The quadrupole moment Θ_zz of OAl₂ from density matrices under an energy cap

OAl₂ is linear, in the order Al–O–Al along z. It has Al–O = 1.73 Å. Ĥ is the Coulomb Hamiltonian of 8 electrons (26 more are frozen) in 9 orbitals: 2πu⁴ 6σg² 5σu² of Hartree–Fock (RHF) in cc-pVDZ, and the lowest 5 of the 6 virtual combinations closest to the STO-3G space. Its rounded integrals define a finite-basis problem, not the continuum one. Energies are in mEh, with totals counted from E(RHF) = −558.799 Eh. The Fock levels are 2πu −483 (90% on O), 6σg −332 (98% on Al), 5σu −296 (91% on Al), 2πg 197 (100% on Al), 3πu 249 (90% on Al) and 7σg 403 (86% on Al). Percentages are uncertified weights of orbitals on sets of like atoms and, below, of vectors in excitations i → a of the RHF determinant (only the largest are listed).

ψ is the lowest of 726 ¹Ag states (in D₂h), and A is the quadrupole moment Θ_zz, ½Σq(3z² − r²) over all charges q, about the centre of nuclear charge (in ea₀²). Operators are projected on these states. Enclose ⟨A⟩ in ψ by semidefinite programs over the 288 elements of the one- and two-electron density matrices, given the electron number N, the spin S and an upper bound U on the energy. Bounds are rounded outwards. Widths are taken from the printed bounds; other table entries, intermediate steps and diagnostics use unrounded values.

The one-electron matrix of A has the rounded eigenvalues −21.3, −18.22, −9.66 (×2), −8.96 (×2), −4.15, 0.47 (×2), and the nuclei and frozen electrons add 60.46. Filling the unrounded ones from either end with 4 pairs gives A₋ = −57.3 ≤ A ≤ A₊ = 36.2. Shell by shell, RHF gives 60.457 (nuclei and frozen electrons) + 4×0.277 (2πu) − 2×16.778 (6σg) − 2×18.222 (5σu) ≈ −8.44. Every state has ⟨O†O⟩ ≥ 0 for O ~ aa (D), a†a† (Q) and a†a (G), and ⟨O†O + OO†⟩ ≥ 0 for aaa (T1) and a†aa (T2). For O ~ a†a that keep its spin and spatial symmetry, the eigenstate ψ also obeys 3 Brillouin equations ⟨[Ĥ, O]⟩ = 0 (B) and, being the lowest, stability, ⟨[O†, [Ĥ, O]]⟩ ≥ 0 (St). So ⟨A⟩ lies between the extremes of A over all density matrices that pass these tests and have ⟨Ĥ⟩ ≤ U; no gap is needed. With U = −40.60, from full CI, verified dual solutions give these intervals, whose widths are in units of 0.865, the distance from RHF's −8.436 to the uncertified true −7.571:
conditions | largest block | seconds | energy ≥ | ⟨A⟩ | width
D and occupations ≤ 2 | 12 | 0.29 | −2375 | [−43.0, 36.2] | 92
DQ | 12 | 0.33 | −370 | [−20.0, 12.1] | 37
DQG | 15 | 0.74 | −48.5 | [−10.3, −4.8] | 6.4
DQG + B | 15 | 0.97 | −48.5 | [−8.6, −6.4] | 2.5
DQG + T1 + T2 | 98 | 25 | −40.98 | [−8.2, −6.9] | 1.5
DQG + T1 + T2 + B | 98 | 23 | −40.98 | [−7.78, −7.35] | 0.50

B removes 60% of the DQG width. It cannot raise the energy bound, since the relaxed set is closed under orbital rotations. T1 and T2 take the distance from that bound to U from 7.9 to 0.38, for which a square-root law predicts a width of 5.5×√(0.38/7.9) ≈ 1.2; it is 1.3. Keeping occupations between 0 and 2, DQG + B gives [−8.8, −5.1] without D, [−8.9, −5.8] without Q and [−19.0, 8.1] without G.

On states of this N and S, with the squares O†O sorted by O's spin, the DQG certificates read, with rounded multipliers, A + 10.3 ⪰ 0.160(U − Ĥ) + squares, whose mean in ψ includes 50% from singlet G, 16% from triplet G and 14% from singlet D; and −4.8 − A ⪰ 0.182(U − Ĥ) + squares, whose mean in ψ includes 49% from singlet G, 25% from singlet D and 10% from singlet Q. DQG's extreme one-electron density matrices (uncertified) differ most in:
element | of A | at the minimum | in ψ | at the maximum
6σg–7σg | 7.55 | −0.115 | 0.030 | 0.184
6σg | −16.78 | 1.956 | 1.952 | 1.916
5σu | −18.22 | 1.965 | 1.957 | 1.931
2πu–3πu | 1.33 | −0.063 | −0.031 | −0.035
The minimum has |⟨[Ĥ, O]⟩| = 170 for the rotation of 6σg into 7σg, and a violated doublet T2 condition, led by a†(2πu) a(2πu) a(3πu). The maximum has |⟨[Ĥ, O]⟩| = 170 for the rotation of 6σg into 7σg, and a violated doublet T2 condition, led by a†(3πu) a(2πg) a(6σg).

Looser caps give these intervals, beside the extremes over genuine states under the same cap:
cap U | all ¹Ag states (uncertified) | DQG | DQG + B | DQG + B + St
none | – | [−57.3, 36.2] | [−53.0, 29.1] | [−46.6, 26.6]
0 (RHF) | [−13.1, −1.2] | [−13.8, −0.5] | [−9.8, −4.0] | [−9.8, −4.0]
−38.7 (CISD) | [−8.9, −6.2] | [−10.6, −4.5] | [−8.7, −6.2] | [−8.7, −6.2]
−40.60 (full CI) | [−7.65, −7.49] | [−10.3, −4.8] | [−8.6, −6.4] | [−8.6, −6.4]

Under the RHF cap, DQG + B gives a narrower interval than perfect knowledge of which density matrices belong to states would. With no cap, B and St leave 78% of DQG's interval, and B alone 88%. The RHF value, −8.436, is first excluded by DQG + T1 + T2, and DQG + T1 + T2 + B proves that correlation in this space raises ⟨A⟩ by 0.65 to 1.09 ea₀². ⟨A⟩ is negative, as DQG is the first to prove.